Ground-state bootstrap of a soft mode with two components

On the whole of ℝ², with ħ = 1, H = ½(p_x² + p_y²) + V and
  V = 0.25(x² + y²) + (x² + y²)² − 0.25x²y² + 0.5(x² + y²)³ − 0.5x².
Bound the ground energy E₀ on both sides.

Bounds, including derived ones, are rounded outwards (lower ones down, upper ones up). Widths, growth factors and percentages come from the printed numbers, and keep two significant digits.

Expanded, V = 0.5x⁶ + 1.5x⁴y² + 1.5x²y⁴ + 0.5y⁶ + x⁴ + 1.75x²y² + y⁴ − 0.25x² + 0.25y². The ground state is invariant under y → −y and x → −x. The partial derivatives of V are
  V_x = 3x⁵ + 6x³y² + 3xy⁴ + 4x³ + 3.5xy² − 0.5x
  V_y = 3x⁴y + 6x²y³ + 3y⁵ + 3.5x²y + 4y³ + 0.5y
Stationarity, ⟨[H, O]⟩ = 0, gives
  O = xp_x: ⟨p_x²⟩ = 3⟨x⁶⟩ + 6⟨x⁴y²⟩ + 3⟨x²y⁴⟩ + 4⟨x⁴⟩ + 3.5⟨x²y²⟩ − 0.5⟨x²⟩
  O = yp_y: ⟨p_y²⟩ = 3⟨x⁴y²⟩ + 6⟨x²y⁴⟩ + 3⟨y⁶⟩ + 3.5⟨x²y²⟩ + 4⟨y⁴⟩ + 0.5⟨y²⟩
So E₀ = ⟨ε⟩, with ε = 2x⁶ + 6x⁴y² + 6x²y⁴ + 2y⁶ + 3x⁴ + 5.25x²y² + 3y⁴ − 0.5x² + 0.5y².

Every state has ⟨O†O⟩ ≥ 0, and the ground state also has ⟨O†[H, O]⟩ ≥ 0, as O cannot lower its energy. For O = ∂_x + W, with a polynomial W, these are ⟨P⟩ ≥ 0 and ⟨N⟩ ≥ 0, where
  P = xV_x + W² − W_x, N = ½V_xx − 2WV_x + 0.5|∇W|², and likewise in the other variables.

From below:
  O = ∂_x + 1.54x + 0.831x³ + 0.837xy²: P₁ = 3.690561x⁶ + 7.391094x⁴y² + 3.700569x²y⁴ + 6.55948x⁴ + 6.07796x²y² − 0.6214x² − 0.837y² − 1.54
  O = ∂_y + 1.81y + 0.645x²y + 0.753y³: P₂ = 3.416025x⁴y² + 6.97137x²y⁴ + 3.567009y⁶ + 5.8349x²y² + 6.72586y⁴ − 0.645x² + 1.5171y² − 1.81
  ε − 0.5P₁ − 0.5P₂ = 0.1547195x⁶ + 0.5964405x⁴y² + 0.6640305x²y⁴ + 0.2164955y⁶ − 0.27974x⁴ − 0.70643x²y² − 0.36293y⁴ + 0.1332x² + 0.15995y² + 1.675
This equals 1.675 + Σ vᵀGv, where the positive pivots of G's Gaussian elimination show that it is a sum of squares:
  v = (xy², x³, x), G = [0.2640305, 0.16822025, −0.163215; 0.16822025, 0.1547195, −0.13987; −0.163215, −0.13987, 0.1332], pivots ≈ 0.26, 0.048, 0.0052
  v = (y³, x²y, y), G = [0.2164955, 0.2, −0.181465; 0.2, 0.26, −0.19; −0.181465, −0.19, 0.15995], pivots ≈ 0.22, 0.075, 0.0012
Hence E₀ ≥ 1.675.

From above:
  O = ∂_x + 3.3x: N₃ = −19.8x⁶ − 39.6x⁴y² − 19.8x²y⁴ − 18.9x⁴ − 14.1x²y² + 1.5y⁴ + 9.3x² + 1.75y² + 5.195
  O = ∂_y + 3.2y: N₄ = −19.2x⁴y² − 38.4x²y⁴ − 19.2y⁶ + 1.5x⁴ − 13.4x²y² − 18.1y⁴ + 1.75x² + 2.8y² + 5.37
  −ε − 0.16N₃ − 0.16N₄ = 1.168x⁶ + 3.408x⁴y² + 3.312x²y⁴ + 1.072y⁶ − 0.216x⁴ − 0.85x²y² − 0.344y⁴ − 1.268x² − 1.228y² − 1.6904
This equals −2.4 + Σ vᵀGv:
  v = (y², x², 1), G = [1.23, 1.248, −0.91; 1.248, 1.384, −0.948; −0.91, −0.948, 0.7096], pivots ≈ 1.2, 0.12, 0.031
  v = (xy², x³, x), G = [1.272, 1.029, −0.86; 1.029, 1.168, −0.8; −0.86, −0.8, 0.628], pivots ≈ 1.3, 0.34, 0.014
  v = (y³, x²y, y), G = [1.072, 1.02, −0.787; 1.02, 1.35, −0.813; −0.787, −0.813, 0.592], pivots ≈ 1.1, 0.38, 0.0034
Hence E₀ ≤ 2.4.

From above:
  O = ∂_x − 0.68x + 3.3x³ + 2.7xy²: P₅ = 13.89x⁶ + 23.82x⁴y² + 10.29x²y⁴ − 0.488x⁴ − 0.172x²y² − 9.9376x² − 2.7y² + 0.68
  O = ∂_x + 2.7x + 0.06x³ − 0.06xy²: N₆ = −0.36x⁸ − 0.36x⁶y² + 0.36x⁴y⁴ + 0.36x²y⁶ − 16.68x⁶ − 32.34x⁴y² − 15.78x²y⁴ − 14.0238x⁴ − 9.9636x²y² + 1.5018y⁴ + 9.186x² + 1.588y² + 3.395
  O = ∂_y − 0.65y + 3.1x²y + 3.6y³: P₇ = 12.61x⁴y² + 28.32x²y⁴ + 15.96y⁶ − 0.53x²y² − 0.68y⁴ − 3.1x² − 9.8775y² + 0.65
  O = ∂_y + 2.8y − 0.01x²y + 0.03y³: N₈ = 0.06x⁶y² − 0.06x⁴y⁴ − 0.3x²y⁶ − 0.18y⁸ − 16.73x⁴y² − 33.73x²y⁴ − 17.04y⁶ + 1.50005x⁴ − 10.5907x²y² − 14.92595y⁴ + 1.722x² + 3.452y² + 4.17
  −ε − 0.177P₅ − 0.251N₆ − 0.123P₇ − 0.226N₈ = 0.09036x⁸ + 0.0768x⁶y² − 0.0768x⁴y⁴ − 0.02256x²y⁶ + 0.04068y⁸ − 0.27185x⁶ + 0.13115x⁴y² + 0.27907x²y⁴ − 0.11204y⁶ + 0.2673385x⁴ − 0.2600042x²y² + 0.0799529y⁴ − 0.0546028x² + 0.0140925y² − 1.994875
This equals −2.01 + 0.06722x²y⁴ + 0.07911x⁴y² + vᵀGv:
  v = (x²y² + y⁴, x⁴ − y⁴, y², x², 1), G = [0.02712, 0.0384, 0.02, −0.05, 0.001; 0.0384, 0.09036, 0.07602, −0.135925, 0.01; 0.02, 0.07602, 0.0979529, −0.1310021, 0.00704625; −0.05, −0.135925, −0.1310021, 0.2473385, −0.0273014; 0.001, 0.01, 0.00704625, −0.0273014, 0.015125], pivots ≈ 0.027, 0.036, 0.020, 0.034, 0.0076
Hence E₀ ≤ 2.01.

Give weight 1 to x and y and weight 3 to each momentum. Both conditions, for all O up to a total weight, and stationarity, for products of two such O, form a semidefinite program in the moments. Its least and greatest ⟨H⟩ bound E₀, and its duals are checked exactly. The width between the bounds is relative to the zero-point energy, E₀ − min V ≈ 1.71.

constraints | free moments | lower | upper | width | seconds
⟨V⟩ with position moments only | 9 | −0.0148 | none | — | 0.02
weight 3, without ⟨O†[H, O]⟩ ≥ 0 | 9 | 1.678 | none | — | 0.03
weight 3 (12 operators) | 12 | 1.678 | 2.00 | 0.19 | 0.06
weight 4 (21 operators) | 21 | 1.688 | 1.7011 | 0.0077 | 0.1
weight 5 (33 operators) | 31 | 1.69809 | 1.698527 | 2.6×10⁻⁴ | 0.1
weight 6 (51 operators) | 42 | 1.6984352 | 1.6984436 | 4.9×10⁻⁶ | 0.3
weight 7 (75 operators) | 57 | 1.69844131 | 1.69844132 | 5.8×10⁻⁹ | 0.7

Trial states give E₀ ≤ 1.710 (Hartree product) and E₀ ≤ 1.69844132 (44 oscillator states a variable). The bootstrap's upper bound passes the first at weight 4.

With constraints left out at weight 5, each bound's distance from the opposite end of the best interval, [1.69844131, 1.69844132], grows by the factor in brackets:

restriction | lower | upper
no O above weight 3 mixes variables | 1.6918 (×19) | 1.787 (×1000)
⟨O†O⟩ only without momenta | 1.14 (×1600) | 1.743 (×520)
⟨O†[H, O]⟩ ≥ 0 only to weight 4, stationarity kept | 1.69806 (×1.1) | 1.7011 (×31)
⟨O†O⟩ only to weight 4 | 1.6923 (×17) | 1.69892 (×5.6)
no O of weight 5 acts on y | 1.6910 (×21) | 1.7009 (×29)

The same constraints bound other means. The further columns are uncertified.

mean of | certified at weight 5 | a loose optimum at weight 3, without ⟨O†[H, O]⟩ ≥ 0 | Hartree product state
x² | [0.22422, 0.22442] | 0.22 | 0.22
y² | [0.20774, 0.20796] | 0.21 | 0.20
x²y² | [0.04222, 0.04234] | 0.046 | 0.045
x⁴ | [0.13485, 0.13520] | 0.15 | 0.13
p_x² | [1.15331, 1.15375] | 1.13 | 1.16

The covariance of x² and y² is in [−0.00446, −0.00423], so they are anticorrelated. A Gaussian with variances 0.21 and 0.2 gives E₀ ≤ 1.7505, above the best upper bound by 3.0% of the zero-point energy. The harmonic approximation min V + ½Σω, with min V ≈ −0.015 and ω ≈ 0.97, 1.04, gives 0.99, which is provably too low.